Raising a lower bound with T1 and T2 operators, a few at a time: 4 electrons in 4 orbitals of the molecule C#CN=O with its C2–N bond stretched to 2.50 Å

The molecule C₂HNO (SMILES C#CN=O, with its heavy atoms numbered from the left), with its C2–N bond stretched from 1.31 to 2.50 Å. Bond lengths in Å: C1–C2 1.22; N–O 1.21. We keep 4 electrons in 4 localized RHF/cc-pVDZ orbitals, and freeze the other 24. Filled in the mean field: 1 = σ(C2–N), 2 = π(C1–C2). Empty: 3 = σ*(C2–N–O), 4 = π*(C1–C2).

Let a_p and b_p remove an up and a down electron from orbital p, and E_pq = a_p†a_q + b_p†b_q. Then H = Σ h_pq E_pq + ½ Σ (pq|rs) (E_pq E_rs − δ_qr E_ps) is defined by these rounded integrals, with h_pq = h_qp and (pq|rs) = (qp|rs) = (rs|pq). Any others are set to zero. That can drop small repulsion integrals. With that and the rounding, this H is only a model of the active space. Energies are in millihartree.
h11 = −1586, h22 = −1457, h33 = −1168, h44 = −1160, h12 = −3, h13 = −250, h14 = 3, h23 = 25, h24 = 171, h34 = −5
(11|11) = 488, (11|22) = 324, (11|33) = 412, (11|44) = 362, (22|22) = 469, (22|33) = 241, (22|44) = 477, (33|33) = 499, (33|44) = 262, (44|44) = 515
(12|12) = 21, (13|13) = 148, (14|14) = 36, (23|23) = 9, (24|24) = 133, (34|34) = 14
(11|12) = −4, (11|13) = 71, (11|14) = −2, (11|23) = 3, (11|24) = −100, (11|34) = 8, (22|12) = 12, (22|13) = 94, (22|23) = −18, (22|24) = 4, (33|12) = −17, (33|13) = −69, (33|14) = 3, (33|23) = 16, (33|24) = −60, (33|34) = 8, (44|12) = 13, (44|13) = 114, (44|23) = −18, (44|24) = −7, (44|34) = 2
(12|13) = 12, (12|14) = −26, (12|23) = 8, (12|34) = −15, (13|14) = −3, (13|23) = −16, (13|24) = −43, (13|34) = 2, (14|23) = −13, (14|24) = 7, (14|34) = 21, (23|24) = −2, (23|34) = −8, (24|34) = −8

E₀ is the lowest energy of this finite-basis H for N↑ = 2 up and N↓ = 2 down electrons. Write u_p = a_p†a_p and d_p = b_p†b_p for the occupations. ⟨H⟩ is linear in the moments, the expectation values of normal-ordered products, which make up the reduced density matrices (RDMs). As H is real, we can take the state to be real, so that a product and its adjoint have the same moment. We also average every state over exchanging up and down, so that ⟨d1⟩ = ⟨u1⟩ and so on. Minimizing ⟨H⟩ over all values of the moments that meet a chosen set of necessary conditions is a semidefinite program, and gives a lower bound (the variational 2-RDM method, or bootstrap).

The N-representability conditions that we impose are:
- Sum rules: ⟨(N↑ − 2)X⟩ = ⟨(N↓ − 2)X⟩ = 0, where X is 1, a_p†a_q or b_p†b_q.
- The square O†O has ⟨O†O⟩ ≥ 0 for every real combination O of the operators in a chosen basis, so that their moment matrix ⟨A†B⟩ is positive semidefinite. It has a block for each way of changing N↑ and N↓, up to exchanging them: a†a (with b†b and 1), a†b, aa, ba, a†a†, a†b†, a and a†. Complete blocks give the P (pair), Q (hole pair) and G (particle–hole) conditions.

For a cubic operator O, the three-body terms cancel in the anticommutator {O†, O} = O†O + OO†, which we take as its square. So ⟨{O†, O}⟩ ≥ 0 is one more condition on the same moments (Erdahl). Cubic operators in the basis get blocks of their own, with entries ⟨{A†, B}⟩. The blocks are a†aa (with b†ba) and b†aa, which if complete give the T2 condition, and aaa and baa, which give T1. As in the T2′ condition, block a†aa can also take linear operators L′ and L″, through ⟨(O + L′)†(O + L′) + (O + L″)(O + L″)†⟩ ≥ 0.

This H is small enough to diagonalize, so we do that first. To make a trial state, we take the main kets of the exact lowest state, and optimize and round their amplitudes. This trial state, which we don't normalize, gives an upper bound. In its kets, pq creates the singlet pair a_p†b_q† + a_q†b_p†, and pp creates a_p†b_p†.
ψ = 500|11 22⟩ − 156|22 33⟩ − 85|11 44⟩ − 62|13 22⟩ − 30|12 34⟩ + 29|33 44⟩ − 14|12 33⟩ − 12|11 24⟩ + 12|13 44⟩ − 10|22 44⟩ + 10|24 33⟩ − 8|11 23⟩ + 6|12 44⟩ + 4|11 34⟩ + 4|22 34⟩ − 3|14 33⟩
Its energy is U ≈ −3952.605, and its correlation energy, counted from its first ket, is 78. The orbitals hold 1.79, 1.93, 0.21 and 0.07 electrons. By the gap we mean U minus the lower bound, and by a gain or loss a rise or fall of the lower bound. We also use E₀ to judge our progress and decide when to stop.

We start with every linear and quadratic operator in the basis. The bound is then −3957.38.

At each step we look for single operators or small groups that would rule out the current minimizer, and shortlist them, mainly by cheap estimates that use ψ. We try each candidate by solving again, and keep the one that raises the bound most per operator. Those that we show or work through are picked afterwards: the winner, and a sample that favours large gains and violations. Choices are made before rounding, and ties or very near ties are broken arbitrarily. Gains, losses and computed bounds follow from the rounded gaps, so a very small gain or loss shows as zero. Moments, matrix entries, weights and other diagnostics are each rounded from unrounded values, so they can disagree in the last digits, or show as zero when small. Numbers are computed in floating point unless they are called proved. Proved bounds are rounded outwards, and the windows between them come from the printed numbers, as do percentages. By the minimizer we mean the optimal moments, taken near their analytic centre if they aren't unique.

The dual solution is a certificate: it writes ⟨H⟩ as the bound plus nonnegative terms, such as weighted squares. A term's slack is its value in ψ, so the slacks add up to the gap and show where the bound, or ψ, falls short. In a tight certificate, an operator's square can therefore have a large weight only if the operator nearly annihilates ψ. A certificate's split into squares isn't unique, so squares that we quote in different places can come from different splits. If a square averages to −v at the minimizer, forcing it up to zero should raise the bound by about kv²/2, where k is its stiffness. A new operator often gains more than that, since it allows other squares too. One extra solve gives the stiffness of every square: 1/k = gᵀ(∇²Φ)⁻¹g, where g is the gradient of that average with respect to the independent moments, and Φ = −μ Σ log det is the interior-point solver's barrier, summed over the blocks and scalar inequalities, at the central path's point with μ = gap/200.

Step 1. The gap is 4.77. We try 22 candidates, and show 9.
The off-diagonal moments that lower the minimizer's energy most, relative to ψ, are ⟨a1†a3⟩ = −0.071 (−0.075 in ψ; coefficient −1000 in ⟨H⟩, counting every term with this moment), ⟨a2†b2†b4a4⟩ = −0.176 (−0.164 in ψ; coefficient 266 in ⟨H⟩) and ⟨d1a2†a4⟩ = −0.008 (−0.016 in ψ; coefficient −400 in ⟨H⟩).
add | lowest eigenvector of the enlarged matrix | eigenvalue −v | eigenvector's square in ψ | k | kv²/2 | gain
b1†a3a1, b2†a4a1, b4†a4a3 | 0.8 b1†a3a1 + 0.5 b4†a4a3 + 0.2 b2†a4a1 | −0.0049 | 0.0011 | 42000 | 0.50 | 0.56
b1†a3a1, b3†a3a1, b4†a4a1, b4†a3a2, b4†a4a3 | 0.6 b4†a4a1 − 0.6 b1†a3a1 − 0.4 b4†a4a3 − 0.3 b3†a3a1 + … | −0.0066 | 0.0011 | 39000 | 0.85 | 1.35
b1†a3a1, b4†a4a1, b4†a3a2, b4†a4a3 | 0.7 b4†a4a1 − 0.6 b1†a3a1 − 0.4 b4†a4a3 − 0.1 b4†a3a2 | −0.0058 | 0.00077 | 37000 | 0.62 | 1.06
b2†a3a1 | b2†a3a1 | −0.0032 | 0.00048 | 46000 | 0.24 | 0.23
b3†a4a1, b4†a4a2 | b4†a4a2 + 0.2 b3†a4a1 | −0.0054 | 0.00077 | 21000 | 0.31 | 0.47
b4a2a1 | b4a2a1 | −0.0013 | 0.00086 | 64000 | 0.05 | 0.09
b4a2a1, b4a4a1, b4a3a2, b1a4a2, b3a4a2 | 0.6 b4a3a2 + 0.6 b1a4a2 − 0.4 b4a2a1 + 0.3 b3a4a2 + … | −0.0066 | 0.0011 | 39000 | 0.85 | 1.35
b4a3a1, b3a3a2 | b4a3a1 − 0.2 b3a3a2 | −0.0054 | 0.00077 | 21000 | 0.31 | 0.47
b2a4a2 | b2a4a2 | −0.0032 | 0.00048 | 46000 | 0.24 | 0.23
We keep b1†a3a1, b3†a3a1, b4†a4a1, b4†a3a2 and b4†a4a3. To see why b4†a4a1 and b4†a3a2 go together, note that b4†a4a1|12 34⟩ = b4†a3a2|22 33⟩. These kets have amplitudes −30 and −156 in ψ, so they cancel in b4†a4a1 − 0.19 b4†a3a2. Its square averages to 0.0033 in ψ, against 0.0070 for b4†a4a1 alone. The new certificate has b4†a3a2 in the square of b4†a4a1 − 0.94 b1†a3a1 − 0.39 b4†a3a2 − 0.31 b3†a3a1 + …, with weight 129, and its cross terms with b4†a3a2 supply −32 of the coefficient −60 of ⟨a1†b4†b3a2⟩ in ⟨H⟩.

Step 2. The gap is 3.42. We try 27 candidates, and show 7.
Slack in each block or other part of the certificate, leaving out any that rounds to zero: a†a 1.39, a†b 0.37, aa 0.08, ba 0.48, a†a† 0.08, a†b† 0.52, b†aa 0.50.
Terms with most slack, taking at most one from each block: the square of u3 + d3 + 0.81 u1 − 1.93 + … with weight 145 has 0.6; the square of b4†a4a1 − 0.94 b1†a3a1 − 0.38 b4†a3a2 − 0.3 b3†a3a1 + … with weight 134 has 0.5; the square of b4a4 + 0.22 b4a2 + 0.22 b2a4 + 0.19 b2a2 + … with weight 287 has 0.38.
The minimizer has ⟨u2d3⟩ = 0.106 (0.100 in ψ) and ⟨u3d4⟩ = 0.016 (0.010 in ψ). For A = b3†a4a2,
⟨{A†, A}⟩ = ⟨u3⟩ + ⟨u2u4⟩ − ⟨u2d3⟩ − ⟨u3d4⟩ = −0.0037
So O = A has ⟨{O†, O}⟩ = −0.0037, against 0.0012 in ψ.
Adding b3†a4a2 would give the enlarged matrix the lowest eigenvalue −0.0054, whose eigenvector's square has stiffness 30000, which suggests a gain of 0.44. It gains 0.51.
Other candidates:
add | eigenvector | −v | in ψ | k | kv²/2 | gain
b1†a4a1 | 0.6 b4†a4a3 − 0.5 b4†a4a1 + 0.5 b1†a3a1 − 0.2 b1†a4a1 + … | −0.00090 | 0.0011 | 91000 | 0.04 | 0.11
b1†a4a2 | 0.8 b4†a4a3 − 0.4 b1†a3a1 + 0.2 b4†a4a1 + 0.2 b1†a4a2 + … | −0.00023 | 0.00093 | 190000 | 0.01 | 0.02
b1†a4a3 | 0.6 b4†a4a3 − 0.6 b4†a4a1 + 0.5 b1†a3a1 − 0.014 b1†a4a3 + … | −0.00017 | 0.00076 | 850000 | 0.01 | 0.03
b2†a3a1 | b2†a3a1 + 0.2 b4†a4a3 + 0.09 b1†a3a1 − 0.06 b4†a4a1 + … | −0.0051 | 0.00049 | 53000 | 0.69 | 0.68
b2†a4a1 | 0.9 b1†a3a1 + 0.3 b4†a4a1 + 0.3 b2†a4a1 + 0.2 b3†a3a1 + … | −0.0056 | 0.0023 | 23000 | 0.36 | 0.50
b2a4a2 | b2a4a2 | −0.0047 | 0.00048 | 52000 | 0.57 | 0.58
We keep b2†a3a1, which takes two electrons from σ(C2–N) and σ*(C2–N–O) and puts one into π(C1–C2). The new certificate has b2†a3a1 in the square of b2†a3a1 + 0.05 b4†a4a3 + 0.05 b1†a3a1 + 0.05 b4†a3a2 + …, with weight 219, and its cross terms with b2†a3a1 supply −21 of the coefficient −68 of ⟨d3a1†a2⟩ in ⟨H⟩.

Step 3. The gap is 2.736. We try 26 candidates, and show 11.
(a) The minimizer has ⟨u3⟩ = 0.113 (0.107 in ψ). For A = b3a3a1, B = b4a3a1 and C = b4a3a2,
⟨{A†, A}⟩ = 1 − ⟨u1⟩ − 2⟨u3⟩ + ⟨u1u3⟩ + ⟨u1d3⟩ + ⟨u3d3⟩ = −0.0005
⟨{A†, B}⟩ = −⟨a3†a4⟩ + ⟨d1a3†a4⟩ + ⟨d3a3†a4⟩ = 0.0041, ⟨{B†, B}⟩ = 1 − ⟨u1⟩ − ⟨u3⟩ − ⟨u4⟩ + ⟨u1u3⟩ + ⟨u1d4⟩ + ⟨u3d4⟩ = 0.007
⟨{A†, C}⟩ = ⟨a1†b3†b4a2⟩ = 0.0031, ⟨{B†, C}⟩ = −⟨a1†a2⟩ + ⟨u3a1†a2⟩ + ⟨d4a1†a2⟩ = −0.001, ⟨{C†, C}⟩ = 1 − ⟨u2⟩ − ⟨u3⟩ − ⟨u4⟩ + ⟨u2u3⟩ + ⟨u2d4⟩ + ⟨u3d4⟩ = 0.007
So O = A − 0.5B − 0.4C has ⟨{O†, O}⟩ = −0.0046, against 0.00090 in ψ.
Adding b3a3a1, b4a3a1 and b4a3a2 would give eigenvalue −0.0035 and stiffness 36000, so we expect 0.22. They gain 0.212, and separately they gain 0.007, 0.000 and 0.000.
(b) The minimizer has ⟨u1d3⟩ = 0.021 (0.018 in ψ) and ⟨a1†b4†b3a2⟩ = 0.028 (0.024 in ψ; coefficient −60 in ⟨H⟩). For A = b1†a3a1, B = b2†a4a1 and C = b3†a2a1,
⟨{A†, A}⟩ = ⟨u1⟩ + ⟨u1u3⟩ − ⟨u1d1⟩ − ⟨u1d3⟩ = 0.0058
⟨{A†, B}⟩ = −⟨a1†b4†b3a2⟩ = −0.0282, ⟨{B†, B}⟩ = ⟨u2⟩ + ⟨u1u4⟩ − ⟨u1d2⟩ − ⟨u2d4⟩ = 0.111
⟨{A†, C}⟩ = −⟨a1†b2†b3a3⟩ = −0.036, ⟨{B†, C}⟩ = −⟨a2†b2†b4a3⟩ = −0.02, ⟨{C†, C}⟩ = ⟨u3⟩ + ⟨u1u2⟩ − ⟨u1d3⟩ − ⟨u2d3⟩ = 0.85
So O = A + 0.3B + 0.05C has ⟨{O†, O}⟩ = −0.0032, against 0.0027 in ψ.
Adding b2†a4a1 and b3†a2a1 would give eigenvalue −0.0048 and stiffness 38000, so we expect 0.44. They gain 0.650, and separately they gain 0.253 and 0.189.
Gains from other candidates: b1†a2a1 → 0.159; b1†a4a1 → 0.112; b1†a3a2 → 0.240; b1†a4a3 → 0.040; b2†a4a1 → 0.253; b2†a4a3 → 0.214; b3†a4a2 → 0.230; b3†a4a3 → 0.033; b3a3a1 → 0.007.
We keep b2†a4a1 and b3†a2a1.

Step 4. The gap is 2.086. We try 23 candidates, and show 8.
Slack by part: a†a 0.75, a†b 0.10, aa 0.01, ba 0.34, a†a† 0.01, a†b† 0.24, b†aa 0.64.
(a) The minimizer has ⟨d1a2†a3⟩ = −0.009 (−0.014 in ψ; coefficient 12 in ⟨H⟩). For A = b1†a2a1, B = b1†a3a1, C = b2†a4a1 and D = b3†a2a1,
⟨{A†, A}⟩ = ⟨u1⟩ + ⟨u1u2⟩ − ⟨u1d1⟩ − ⟨u1d2⟩ = 0.0132
⟨{A†, B}⟩ = ⟨u1a2†a3⟩ − ⟨d1a2†a3⟩ = −0.0051, ⟨{B†, B}⟩ = ⟨u1⟩ + ⟨u1u3⟩ − ⟨u1d1⟩ − ⟨u1d3⟩ = 0.0072
⟨{A†, C}⟩ = −⟨a1†b4†b2a2⟩ = −0.0049, ⟨{B†, C}⟩ = −⟨a1†b4†b3a2⟩ = −0.0250, ⟨{C†, C}⟩ = ⟨u2⟩ + ⟨u1u4⟩ − ⟨u1d2⟩ − ⟨u2d4⟩ = 0.115
⟨{A†, D}⟩ = ⟨a1†a3⟩ − ⟨d1a1†a3⟩ − ⟨d2a1†a3⟩ = 0.107, ⟨{B†, D}⟩ = −⟨a1†b2†b3a3⟩ = −0.026, ⟨{C†, D}⟩ = −⟨a2†b2†b4a3⟩ = −0.011, ⟨{D†, D}⟩ = ⟨u3⟩ + ⟨u1u2⟩ − ⟨u1d3⟩ − ⟨u2d3⟩ = 0.85
So O = A + 0.8B + 0.2C − 0.1D has ⟨{O†, O}⟩ = −0.0040, against 0.00084 in ψ.
Adding b1†a2a1 would give eigenvalue −0.0034 and stiffness 15000, so we expect 0.087. It gains 0.088.
(b) The minimizer has ⟨a1†b1†b2a2⟩ = 0.009 (0.003 in ψ; coefficient 42 in ⟨H⟩). For A = b2†a3a1, B = b1†a3a2 and C = b3†a2a1,
⟨{A†, A}⟩ = ⟨u2⟩ + ⟨u1u3⟩ − ⟨u1d2⟩ − ⟨u2d3⟩ = 0.0003
⟨{A†, B}⟩ = −⟨a1†b1†b2a2⟩ = −0.0086, ⟨{B†, B}⟩ = ⟨u1⟩ − ⟨u1d2⟩ − ⟨u1d3⟩ + ⟨u2u3⟩ = 0.103
⟨{A†, C}⟩ = −⟨a2†b2†b3a3⟩ = 0.007, ⟨{B†, C}⟩ = ⟨a1†b1†b3a3⟩ = −0.274, ⟨{C†, C}⟩ = ⟨u3⟩ + ⟨u1u2⟩ − ⟨u1d3⟩ − ⟨u2d3⟩ = 0.85
So O = A + 0.4B + 0.1C has ⟨{O†, O}⟩ = −0.0021, against 0.0022 in ψ.
Adding b1†a3a2 would give eigenvalue −0.0024 and stiffness 58000, so we expect 0.17. It gains 0.288.
Gains from other candidates: b2†a3a2 → 0.125; b2†a3a2, b2†a4a3 and b3†a4a2 → 0.713; b2†a4a2 → 0.057; b3†a4a1 → 0.042; b4†a3a1 → 0.022; b3a2a1, b4a2a1 and b3a3a1 → 0.131.
We keep b1†a3a2, which takes two electrons from π(C1–C2) and σ*(C2–N–O) and puts one into σ(C2–N). The new certificate has b1†a3a2 in the square of b2†a3a1 + 0.23 b4†a4a1 + 0.21 b1†a3a2 − 0.11 b3†a3a1 + …, with weight 196, and its cross terms with b1†a3a2 supply 8.6 of the coefficient 48 of ⟨a1†b1†b3a2⟩ in ⟨H⟩.

Step 5. The gap is 1.798. We try 22 candidates, and show 9.
The minimizer has ⟨a1†a3†a4a2⟩ = 0.0041 (0.0009 in ψ; coefficient −8 in ⟨H⟩). For A = b2†a3a1, B = b2†a4a2 and C = b3†a2a1,
⟨{A†, A}⟩ = ⟨u2⟩ + ⟨u1u3⟩ − ⟨u1d2⟩ − ⟨u2d3⟩ = 0.0009
⟨{A†, B}⟩ = ⟨a1†a3†a4a2⟩ = 0.0041, ⟨{B†, B}⟩ = ⟨u2⟩ + ⟨u2u4⟩ − ⟨u2d2⟩ − ⟨u2d4⟩ = 0.0090
⟨{A†, C}⟩ = −⟨a2†b2†b3a3⟩ = 0.008, ⟨{B†, C}⟩ = ⟨a1†b2†b3a4⟩ = 0.059, ⟨{C†, C}⟩ = ⟨u3⟩ + ⟨u1u2⟩ − ⟨u1d3⟩ − ⟨u2d3⟩ = 0.85
So O = A − 0.6B + 0.03C has ⟨{O†, O}⟩ = −0.0017, against 0.00083 in ψ.
Adding b2†a4a2 would give eigenvalue −0.0020 and stiffness 12000, so we expect 0.024. It gains 0.029.
Other candidates:
add | eigenvector | −v | in ψ | k | kv²/2 | gain
b1†a2a1 | 0.7 b1†a2a1 + 0.6 b1†a3a1 + 0.1 b2†a4a1 + 0.1 b2†a3a1 + … | −0.0027 | 0.00042 | 15000 | 0.055 | 0.065
b1†a4a2, b2†a3a2, b2†a4a3 | 0.7 b2†a3a2 − 0.5 b1†a3a1 − 0.3 b3†a3a1 + 0.3 b1†a4a2 + … | −0.0056 | 0.00019 | 11000 | 0.17 | 0.655
b2†a3a2 | 0.7 b2†a3a2 − 0.5 b1†a3a1 − 0.3 b3†a3a1 − 0.2 b2†a4a1 + … | −0.0033 | 0.0014 | 12000 | 0.065 | 0.183
b2†a4a3 | 0.6 b4†a4a1 − 0.6 b1†a3a1 + 0.4 b4†a4a3 + 0.05 b2†a4a3 + … | −0.0012 | 0.00039 | 340000 | 0.24 | 0.252
b3†a4a1 | 0.8 b4†a4a3 + 0.5 b1†a3a1 − 0.4 b2†a3a1 − 0.07 b3†a4a1 + … | −0.00046 | 0.00050 | 280000 | 0.030 | 0.053
b4†a2a1 | 0.7 b4†a4a1 + 0.6 b1†a3a1 + 0.3 b2†a3a1 + 0.05 b4†a2a1 + … | −0.0014 | 0.00030 | 200000 | 0.20 | 0.228
b3a2a1, b3a3a1, b4a3a2 | 0.9 b3a3a1 + 0.3 b3a2a1 − 0.3 b4a3a2 | −0.0025 | 0.00034 | 25000 | 0.078 | 0.064
b4a2a1, b3a3a1 | 0.7 b3a3a1 − 0.7 b4a2a1 | −0.0015 | 0.00061 | 52000 | 0.059 | 0.046
We keep b2†a4a3, which takes two electrons from σ*(C2–N–O) and π*(C1–C2) and puts one into π(C1–C2).

Step 6. The gap is 1.546. We try 22 candidates, and show 6.
The minimizer has ⟨a1†b2†b1a2⟩ = 0.0035 (0.0069 in ψ; coefficient 42 in ⟨H⟩) and ⟨u2u3⟩ = 0.0965 (0.0996 in ψ). For A = b2†a3a2, B = b1†a3a1, C = b2†a4a1 and D = b2†a4a3,
⟨{A†, A}⟩ = ⟨u2⟩ + ⟨u2u3⟩ − ⟨u2d2⟩ − ⟨u2d3⟩ = 0.0081
⟨{A†, B}⟩ = −⟨a1†b2†b1a2⟩ = −0.0035, ⟨{B†, B}⟩ = ⟨u1⟩ + ⟨u1u3⟩ − ⟨u1d1⟩ − ⟨u1d3⟩ = 0.0068
⟨{A†, C}⟩ = ⟨a1†a4†a3a2⟩ = 0.0245, ⟨{B†, C}⟩ = −⟨a1†b4†b3a2⟩ = −0.0237, ⟨{C†, C}⟩ = ⟨u2⟩ + ⟨u1u4⟩ − ⟨u1d2⟩ − ⟨u2d4⟩ = 0.114
⟨{A†, D}⟩ = ⟨d2a2†a4⟩ − ⟨u3a2†a4⟩ = −0.032, ⟨{B†, D}⟩ = ⟨a1†b2†b1a4⟩ = 0.007, ⟨{C†, D}⟩ = ⟨u4a1†a3⟩ − ⟨d2a1†a3⟩ = 0.069, ⟨{D†, D}⟩ = ⟨u2⟩ − ⟨u2d3⟩ − ⟨u2d4⟩ + ⟨u3u4⟩ = 0.87
So O = A − 0.8B − 0.4C + 0.08D has ⟨{O†, O}⟩ = −0.0033, against 0.0051 in ψ.
Adding b2†a3a2 would give eigenvalue −0.0059 and stiffness 11000, so we expect 0.19. It gains 0.339.
Other candidates:
add | eigenvector | −v | in ψ | k | kv²/2 | gain
b1†a2a1 | 0.8 b1†a2a1 + 0.6 b1†a3a1 + 0.1 b2†a4a1 + 0.1 b3†a3a1 + … | −0.0032 | 0.00022 | 16000 | 0.082 | 0.100
b2†a4a2 | 0.7 b2†a3a1 − 0.6 b2†a4a2 − 0.3 b4†a4a1 + 0.2 b4†a4a3 + … | −0.0021 | 0.00026 | 12000 | 0.026 | 0.059
b3†a4a3 | 0.8 b4†a4a3 + 0.5 b1†a3a1 + 0.2 b3†a4a3 + 0.1 b4†a4a1 + … | −0.00054 | 0.00084 | 83000 | 0.012 | 0.035
b4†a3a1 | 0.7 b2†a3a1 + 0.4 b4†a3a1 + 0.4 b1†a3a1 − 0.3 b4†a4a3 + … | −0.00032 | 0.00041 | 45000 | 0.002 | 0.019
b3a2a1, b3a3a1, b3a4a2 | 0.9 b3a3a1 + 0.3 b3a2a1 − 0.3 b3a4a2 | −0.0030 | 0.00038 | 19000 | 0.086 | 0.080
We keep b2†a3a2, which takes two electrons from π(C1–C2) and σ*(C2–N–O) and puts one into π(C1–C2).

Step 7. The gap is 1.207. We try 22 candidates.
Terms with most slack: the square of a1†a3 + b1†b3 − 0.92 u3 + 1.68 + … with weight 88 has 0.37; the square of b4a4 + 0.18 b2a2 + 0.08 b4a2 + 0.08 b2a4 + … with weight 344 has 0.10; the square of b2†a3a1 + 0.47 b1†a3a1 − 0.25 b4†a4a1 − 0.24 b2†a3a2 + … with weight 239 has 0.09.
As a check, we then solve for each operator not yet in block b†aa, with these gains: b1†a2a1 → 0.147; b1†a4a1 → 0.066; b1†a4a2 → 0.064; b1†a4a3 → 0.050; b2†a2a1 → 0.053; b2†a4a2 → 0.047; b3†a4a1 → 0.053; b3†a3a2 → 0.080; b3†a4a2 → 0.064; b3†a4a3 → 0.070; b4†a2a1 → 0.124; b4†a3a1 → 0.078; b4†a4a2 → 0.024.
The best of these is also the best of our candidates. We keep b1†a2a1, which takes two electrons from σ(C2–N) and π(C1–C2) and puts one into σ(C2–N). Note that b1†a2a1|13 22⟩ = −b3†a2a1|11 22⟩. These kets have amplitudes −62 and 500 in ψ, so they cancel in b1†a2a1 − 0.12 b3†a2a1. Its square averages to 0.00030 in ψ, against 0.014 for b1†a2a1 alone. The new certificate has b1†a2a1 in the square of b1†a2a1 − 0.67 b4†a4a3 + 0.16 b1†a3a2 − 0.07 b3†a2a1 + …, with weight 133, and its cross terms with b1†a2a1 supply 60 of the coefficient 284 of ⟨d1a1†a3⟩ in ⟨H⟩.

Step 8. The gap is 1.060. We try 23 candidates, and show 8.
add | eigenvector | −v | in ψ | k | kv²/2 | gain
b1†a4a2 | 0.7 b1†a4a2 + 0.4 b2†a3a2 − 0.4 b1†a3a1 − 0.2 b3†a3a1 + … | −0.0025 | 0.00023 | 15000 | 0.047 | 0.083
b3†a4a1 | 0.7 b4†a4a3 + 0.4 b1†a3a1 − 0.4 b2†a3a1 − 0.06 b3†a4a1 + … | −0.00034 | 0.00025 | 590000 | 0.034 | 0.066
b3†a4a2 | 0.7 b3†a4a2 + 0.4 b4†a4a3 + 0.4 b2†a3a2 + 0.3 b4†a4a1 + … | −0.0028 | 0.00058 | 19000 | 0.074 | 0.096
b3†a4a3 | 0.9 b4†a4a3 + 0.3 b3†a3a1 + 0.2 b1†a3a1 + 0.2 b3†a4a3 + … | −0.00046 | 0.00034 | 140000 | 0.015 | 0.043
b4†a2a1 | 0.6 b2†a3a1 − 0.5 b2†a3a2 + 0.4 b1†a3a1 + 0.04 b4†a2a1 + … | −0.00063 | 0.00011 | 530000 | 0.11 | 0.115
b1a2a1, b3a3a1, b4a3a2 | 0.9 b3a3a1 − 0.4 b4a3a2 − 0.03 b1a2a1 | −0.00091 | 0.00065 | 28000 | 0.012 | 0.015
b1a2a1, b3a3a1, b3a4a2 | 0.9 b3a3a1 − 0.4 b3a4a2 − 0.03 b1a2a1 | −0.0012 | 0.00074 | 17000 | 0.012 | 0.015
b4a2a1, b3a3a1 | 0.8 b4a2a1 − 0.7 b3a3a1 | −0.0012 | 0.00059 | 76000 | 0.055 | 0.054
We keep b4†a2a1, which takes two electrons from σ(C2–N) and π(C1–C2) and puts one into π*(C1–C2).

Step 9. The gap is 0.945. We try 22 candidates, and show 10.
(a) The minimizer has ⟨a2†b4†b3a3⟩ = 0.0024 (0.0004 in ψ; coefficient −32 in ⟨H⟩). For A = b4†a4a3 and B = b3†a4a2,
⟨{A†, A}⟩ = ⟨u4⟩ + ⟨u3u4⟩ − ⟨u3d4⟩ − ⟨u4d4⟩ = 0.0009
⟨{A†, B}⟩ = −⟨a2†b4†b3a3⟩ = −0.0024, ⟨{B†, B}⟩ = ⟨u3⟩ + ⟨u2u4⟩ − ⟨u2d3⟩ − ⟨u3d4⟩ = 0.0017
So O = A + 0.9B has ⟨{O†, O}⟩ = −0.0020, against 0.0011 in ψ.
Adding b3†a4a2 would give eigenvalue −0.0026 and stiffness 19000, so we expect 0.064. It gains 0.086.
(b) The minimizer has ⟨u2a1†a3⟩ = −0.0719 (−0.0738 in ψ; coefficient 344 in ⟨H⟩). For A = b2†a2a1, B = b1†a3a1, C = b2†a3a2 and D = b2†a4a1,
⟨{A†, A}⟩ = ⟨u2⟩ + ⟨u1u2⟩ − ⟨u1d2⟩ − ⟨u2d2⟩ = 0.00109
⟨{A†, B}⟩ = −⟨a1†b2†b3a2⟩ = −0.00280, ⟨{B†, B}⟩ = ⟨u1⟩ + ⟨u1u3⟩ − ⟨u1d1⟩ − ⟨u1d3⟩ = 0.0076
⟨{A†, C}⟩ = −⟨u2a1†a3⟩ + ⟨d2a1†a3⟩ = 0.00189, ⟨{B†, C}⟩ = −⟨a1†b2†b1a2⟩ = −0.00759, ⟨{C†, C}⟩ = ⟨u2⟩ + ⟨u2u3⟩ − ⟨u2d2⟩ − ⟨u2d3⟩ = 0.0094
⟨{A†, D}⟩ = ⟨u1a2†a4⟩ − ⟨d2a2†a4⟩ = 0.0109, ⟨{B†, D}⟩ = −⟨a1†b4†b3a2⟩ = −0.0236, ⟨{C†, D}⟩ = ⟨a1†a4†a3a2⟩ = 0.0246, ⟨{D†, D}⟩ = ⟨u2⟩ + ⟨u1u4⟩ − ⟨u1d2⟩ − ⟨u2d4⟩ = 0.122
So O = A + 0.5B + 0.4C − 0.1D has ⟨{O†, O}⟩ = −0.00040, against 0.00093 in ψ.
Adding b2†a2a1 would give eigenvalue −0.0010 and stiffness 73000, so we expect 0.037. It gains 0.102.
Gains from other candidates: b1†a4a2 → 0.059; b2†a4a2 → 0.022; b4†a3a1 → 0.099; b4a2a1 and b3a3a1 → 0.045; b1a3a1 and b2a4a1 → 0.002; b1a3a1, b2a4a1 and b2a4a3 → 0.009; b1a3a1 and b2a4a3 → 0.003; b2a3a1 and b2a4a2 → 0.004.
We keep b2†a2a1, which takes two electrons from σ(C2–N) and π(C1–C2) and puts one into π(C1–C2). The new certificate has b2†a2a1 in the square of b2†a3a2 + 0.69 b2†a2a1 − 0.54 b4†a4a1 + 0.38 b4†a4a3 + …, with weight 137, and its cross terms with b2†a2a1 supply 190 of the coefficient 376 of ⟨d2a1†a3⟩ in ⟨H⟩.

Step 10. The gap is 0.843. We try 23 candidates, and show 8.
Slack by part: a†a 0.39, a†b 0.08, ba 0.10, a†b† 0.10, b†aa 0.17.
(a) The minimizer has ⟨d1a1†a4⟩ = 0.008 (−0.001 in ψ; coefficient −8 in ⟨H⟩) and ⟨d1a2†a4⟩ = −0.0142 (−0.0156 in ψ; coefficient −400 in ⟨H⟩). For A = b2†a3a1, B = b4†a3a1, C = b1†a3a1 and D = b4†a2a1,
⟨{A†, A}⟩ = ⟨u2⟩ + ⟨u1u3⟩ − ⟨u1d2⟩ − ⟨u2d3⟩ = 0.00085
⟨{A†, B}⟩ = ⟨a2†a4⟩ − ⟨d1a2†a4⟩ − ⟨d3a2†a4⟩ = −0.00094, ⟨{B†, B}⟩ = ⟨u4⟩ + ⟨u1u3⟩ − ⟨u1d4⟩ − ⟨u3d4⟩ = 0.00158
⟨{A†, C}⟩ = ⟨a1†a2⟩ − ⟨d1a1†a2⟩ − ⟨d3a1†a2⟩ = −0.00070, ⟨{B†, C}⟩ = ⟨a1†a4⟩ − ⟨d1a1†a4⟩ − ⟨d3a1†a4⟩ = 0.00053, ⟨{C†, C}⟩ = ⟨u1⟩ + ⟨u1u3⟩ − ⟨u1d1⟩ − ⟨u1d3⟩ = 0.0072
⟨{A†, D}⟩ = −⟨a2†b2†b4a3⟩ = −0.0061, ⟨{B†, D}⟩ = ⟨u1a2†a3⟩ − ⟨d4a2†a3⟩ = −0.0141, ⟨{C†, D}⟩ = −⟨a1†b2†b3a4⟩ = −0.055, ⟨{D†, D}⟩ = ⟨u4⟩ + ⟨u1u2⟩ − ⟨u1d4⟩ − ⟨u2d4⟩ = 0.86
So O = A + 0.7B + 0.3C + 0.04D has ⟨{O†, O}⟩ = −0.00046, against 0.00062 in ψ.
Adding b4†a3a1 would give eigenvalue −0.00070 and stiffness 95000, so we expect 0.023. It gains 0.093.
(b) The minimizer has ⟨u3u4⟩ = 0.0028 (0.0037 in ψ) and ⟨a3†a4⟩ = −0.0040 (−0.0013 in ψ; coefficient −20 in ⟨H⟩). For A = b4†a4a3, B = b3†a3a1 and C = b3†a4a3,
⟨{A†, A}⟩ = ⟨u4⟩ + ⟨u3u4⟩ − ⟨u3d4⟩ − ⟨u4d4⟩ = 0.001239
⟨{A†, B}⟩ = ⟨a1†b4†b3a4⟩ = −0.00256, ⟨{B†, B}⟩ = ⟨u3⟩ + ⟨u1u3⟩ − ⟨u1d3⟩ − ⟨u3d3⟩ = 0.00667
⟨{A†, C}⟩ = ⟨a3†a4⟩ − ⟨d3a3†a4⟩ − ⟨d4a3†a4⟩ = −0.00149, ⟨{B†, C}⟩ = −⟨u3a1†a4⟩ + ⟨d3a1†a4⟩ = −0.00159, ⟨{C†, C}⟩ = ⟨u3⟩ + ⟨u3u4⟩ − ⟨u3d3⟩ − ⟨u3d4⟩ = 0.0137
So O = A + 0.4B + 0.16C has ⟨{O†, O}⟩ = −0.000071, against 0.00029 in ψ.
Adding b3†a4a3 would give eigenvalue −0.00032 and stiffness 370000, so we expect 0.019. It gains 0.048.
Gains from other candidates: b1†a4a1 → 0.076; b1†a4a2 → 0.059; b3†a4a1 → 0.040; b3†a4a2 → 0.055; b4a2a1, b2a3a1 and b3a3a1 → 0.026; b2a3a1 and b2a4a2 → 0.003.
We keep b4†a3a1, which takes two electrons from σ(C2–N) and σ*(C2–N–O) and puts one into π*(C1–C2). The new certificate has b4†a3a1 in the square of b2†a3a1 + 0.29 b4†a3a1 + 0.13 b1†a3a2 + 0.12 b4†a4a1 + …, with weight 422, and its cross terms with b4†a3a1 supply 242 of the coefficient 684 of ⟨a2†a4⟩ in ⟨H⟩.

Step 11. The gap is 0.750. We try 22 candidates, and show 10.
(a) The minimizer has ⟨a1†b3†b4a2⟩ = 0.0034 (0.0009 in ψ; coefficient −60 in ⟨H⟩) and ⟨u1d4⟩ = 0.0300 (0.0287 in ψ). For A = b4†a3a1, B = b4†a4a3, C = b3†a3a2 and D = b3†a2a1,
⟨{A†, A}⟩ = ⟨u4⟩ + ⟨u1u3⟩ − ⟨u1d4⟩ − ⟨u3d4⟩ = 0.00175
⟨{A†, B}⟩ = −⟨u3a1†a4⟩ + ⟨d4a1†a4⟩ = 0.00092, ⟨{B†, B}⟩ = ⟨u4⟩ + ⟨u3u4⟩ − ⟨u3d4⟩ − ⟨u4d4⟩ = 0.0012
⟨{A†, C}⟩ = −⟨a1†b3†b4a2⟩ = −0.00341, ⟨{B†, C}⟩ = ⟨a2†b4†b3a4⟩ = 0.0010, ⟨{C†, C}⟩ = ⟨u3⟩ + ⟨u2u3⟩ − ⟨u2d3⟩ − ⟨u3d3⟩ = 0.0206
⟨{A†, D}⟩ = −⟨a2†b4†b3a3⟩ = −0.0018, ⟨{B†, D}⟩ = 0, ⟨{C†, D}⟩ = −⟨u2a1†a3⟩ + ⟨d3a1†a3⟩ = 0.108, ⟨{D†, D}⟩ = ⟨u3⟩ + ⟨u1u2⟩ − ⟨u1d3⟩ − ⟨u2d3⟩ = 0.85
So O = A − 0.8B + 0.5C − 0.06D has ⟨{O†, O}⟩ = −0.0012, against 0.0011 in ψ.
Adding b3†a3a2 would give eigenvalue −0.0014 and stiffness 160000, so we expect 0.16. It gains 0.177.
(b) The minimizer has ⟨a1†a4⟩ = 0.006 (−0.002 in ψ; coefficient 12 in ⟨H⟩) and ⟨a2†a3⟩ = −0.013 (−0.017 in ψ; coefficient 100 in ⟨H⟩). For A = b3a3a1, B = b3a4a2 and C = b3a2a1,
⟨{A†, A}⟩ = 1 − ⟨u1⟩ − 2⟨u3⟩ + ⟨u1u3⟩ + ⟨u1d3⟩ + ⟨u3d3⟩ = 0.0017
⟨{A†, B}⟩ = ⟨a1†a3†a4a2⟩ = 0.0030, ⟨{B†, B}⟩ = 1 − ⟨u2⟩ − ⟨u3⟩ − ⟨u4⟩ + ⟨u2u4⟩ + ⟨u2d3⟩ + ⟨u3d4⟩ = 0.0065
⟨{A†, C}⟩ = −⟨a2†a3⟩ + ⟨u1a2†a3⟩ + ⟨d3a2†a3⟩ = −0.0034, ⟨{B†, C}⟩ = ⟨a1†a4⟩ − ⟨u2a1†a4⟩ − ⟨d3a1†a4⟩ = 0.0014, ⟨{C†, C}⟩ = 1 − ⟨u1⟩ − ⟨u2⟩ − ⟨u3⟩ + ⟨u1u2⟩ + ⟨u1d3⟩ + ⟨u2d3⟩ = 0.014
So O = A − 0.5B + 0.3C has ⟨{O†, O}⟩ = −0.00088, against 0.00073 in ψ.
Adding b3a2a1, b3a3a1 and b3a4a2 would give eigenvalue −0.00067 and stiffness 25000, so we expect 0.006. They gain 0.009, though none of them helps alone.
Gains from other candidates: b1†a4a1 → 0.156; b1†a4a2 → 0.112; b3†a4a1 → 0.088; b3†a4a2 → 0.100; b3†a4a3 → 0.083; b3a2a1, b3a3a1 and b4a3a2 → 0.037; b1a3a1 and b2a4a1 → 0.008; b2a3a1, b1a4a1 and b2a4a2 → 0.006.
We keep b3†a3a2, which takes two electrons from π(C1–C2) and σ*(C2–N–O) and puts one into σ*(C2–N–O). Note that b3†a3a2|13 22⟩ = −b1†a3a2|22 33⟩. These kets have amplitudes −62 and −156 in ψ, so they cancel in b3†a3a2 + 0.4 b1†a3a2. Its square averages to 0.0062 in ψ, against 0.020 for b3†a3a2 alone. The new certificate has b3†a3a2 in the square of b1†a2a1 + 0.87 b2†a3a1 − 0.7 b4†a4a3 + 0.37 b3†a3a2 + 0.29 b1†a3a2 + …, with weight 126, and its cross terms with b3†a3a2 supply 93 of the coefficient 296 of ⟨a1†b3†b1a3⟩ in ⟨H⟩.

Step 12. The gap is 0.573. We try 20 candidates, and show 6.
Slack by part: a†a 0.20, a†b 0.05, ba 0.13, a†b† 0.04, b†aa 0.15.
Terms with most slack: the square of a1†a3 + b1†b3 − 0.96 a2†a4 − 0.96 b2†b4 + … with weight 57 has 0.15; the square of b2†a3a1 + 0.44 b4†a4a3 + 0.34 b2†a3a2 + 0.33 b4†a3a1 + … with weight 303 has 0.07.
add | eigenvector | −v | in ψ | k | kv²/2 | gain
b1†a4a2 | 0.7 b1†a4a2 − 0.6 b1†a3a1 + 0.1 b2†a2a1 + 0.1 b4†a3a1 + … | −0.0014 | 0.00017 | 19000 | 0.019 | 0.041
b1†a4a3 | 0.5 b3†a3a1 − 0.5 b4†a4a1 + 0.4 b1†a2a1 − 0.04 b1†a4a3 + … | −0.00075 | 0.00015 | 300000 | 0.084 | 0.131
b3†a4a1 | 0.6 b3†a3a2 + 0.6 b1†a2a1 + 0.3 b3†a3a1 − 0.2 b3†a4a1 + … | −0.00089 | 0.00012 | 270000 | 0.11 | 0.132
b3†a4a3 | 0.5 b3†a3a1 + 0.5 b1†a2a1 + 0.4 b4†a4a3 + 0.3 b3†a4a3 + … | −0.00064 | 0.00018 | 140000 | 0.029 | 0.070
b1a3a1, b1a4a2, b3a4a3 | 0.9 b1a3a1 − 0.4 b1a4a2 + 0.021 b3a4a3 | −0.00077 | 0.00070 | 30000 | 0.009 | 0.011
b3a3a1, b4a4a1, b3a4a2 | 0.7 b3a3a1 − 0.7 b3a4a2 + 0.1 b4a4a1 | −0.00024 | 0.0013 | 17000 | <0.001 | 0.002
We keep b3†a4a1, which takes two electrons from σ(C2–N) and π*(C1–C2) and puts one into σ*(C2–N–O).

In tables, O combines the new operators, and perhaps some already in the basis, so that its square has a negative average at the minimizer.

Steps 13 to 18, showing only what we keep:
step | gap | add | O | ⟨{O†, O}⟩ | in ψ | gain
13 | 0.441 | b1†a4a3 | b4†a3a1 − 0.2 b3†a3a1 − 0.13 b4†a3a2 + 0.03 b4†a2a1 + 0.02 b1†a4a3 | −0.000071 | 0.000058 | 0.048
14 | 0.393 | b3†a4a2 | b3†a4a2 − 0.7 b3†a3a1 + 0.03 b1†a4a3 + 0.03 b2†a4a3 | −0.0017 | 0.00064 | 0.028
15 | 0.365 | b1†a4a2 | b1†a4a2 − 0.8 b3†a4a2 + 0.6 b2†a2a1 − 0.2 b3†a3a2 − 0.15 b4†a4a1 − 0.03 b1†a4a3 | −0.00013 | 0.00036 | 0.019
16 | 0.346 | b3†a4a3 | b3†a4a3 + 0.9 b4†a3a1 + 0.5 b3†a3a1 + 0.17 b3†a4a1 + 0.08 b1†a4a3 + 0.01 b4†a2a1 | −0.00011 | 0.00026 | 0.013
17 | 0.333 | b2†a4a2 | (no short one found with round coefficients and a sizeable violation) | – | – | 0.008
18 | 0.325 | b4†a4a2 | (no short one found with round coefficients and a sizeable violation) | – | – | 0.006

With 23 operators added, the bound is −3952.924 and the gap is 0.319. We stop here, after trying one more step and undoing it, because its best candidate, b1†a4a1, would gain only 0.000. Adding many operators at once and pruning them gives no better small group.

To judge what completing one block would gain, we can add up kv²/2 over the negative eigenvectors that it would have at the last minimizer:
block | lowest eigenvalue | Σ kv²/2 | gain
a†aa | −0.0022 | 0.27 | 0.177
b†aa | −0.0000078 | <0.001 | 0.000
aaa | 0 | 0 | 0.000
baa | −0.0000078 | <0.001 | 0.000
Completing every cubic block would leave a gap of 0.142.

To see which of the first 17 choices still matter, we take each out of the final basis in turn:
operators | gain when added | loss if removed now
b1†a3a1, b3†a3a1, b4†a4a1, b4†a3a2, b4†a4a3 | 1.35 | 0.476
b2†a3a1 | 0.68 | 0.041
b2†a4a1, b3†a2a1 | 0.650 | 0.304
b1†a3a2 | 0.288 | 0.108
b2†a4a3 | 0.252 | 0.053
b2†a3a2 | 0.339 | 0.023
b1†a2a1 | 0.147 | 0.166
b4†a2a1 | 0.115 | 0.021
b2†a2a1 | 0.102 | 0.002
b4†a3a1 | 0.093 | 0.042
b3†a3a2 | 0.177 | 0.151
b3†a4a1 | 0.132 | 0.003
b1†a4a3 | 0.048 | 0.014
b3†a4a2 | 0.028 | 0.017
b1†a4a2 | 0.019 | 0.022
b3†a4a3 | 0.013 | 0.009
b2†a4a2 | 0.008 | 0.006

The sum-of-squares certificate for the conditions that we chose, rounded to rational numbers and verified in exact arithmetic, proves E₀ ≥ −3952.924. These are some of its main squares:
weight | operator | slack
282 | a1†b1† + 0.27 a3†b3† + 0.22 a2†b2† + 0.18 a1†b3† + … | 0.022
196 | b3a3 + 0.27 b1a1 − 0.16 b3a1 − 0.16 b1a3 + … | 0.017
305 | b4†a4a1 − 0.29 b2†a3a2 + 0.24 b3†a4a2 − 0.2 b4†a4a3 + … | 0.010
270 | b1†a2a1 + 0.37 b3†a3a2 + 0.25 b4†a4a2 + 0.19 b2†a3a1 + … | 0.013
241 | b1†a3a1 − 0.6 b3†a4a2 + 0.51 b1†a4a2 + 0.43 b3†a3a1 + … | 0.013
182 | b2†a3a1 + 0.7 b4†a3a1 + 0.32 b3†a4a3 − 0.16 b2†a4a2 + … | 0.025
Since b3†a4a2 takes an electron from the nearly empty π*(C1–C2), and its adjoint puts an electron into the nearly full π(C1–C2), both nearly annihilate ψ, and its square averages to only 0.0012 there.

With the trial state, we have proved −3952.924 ≤ E₀ ≤ −3952.604, a window of 0.320, or 0.41% of ψ's correlation energy. Our earlier diagonalization gave E₀ ≈ −3952.689, so the lower bound is off by 0.235 and the upper by 0.085.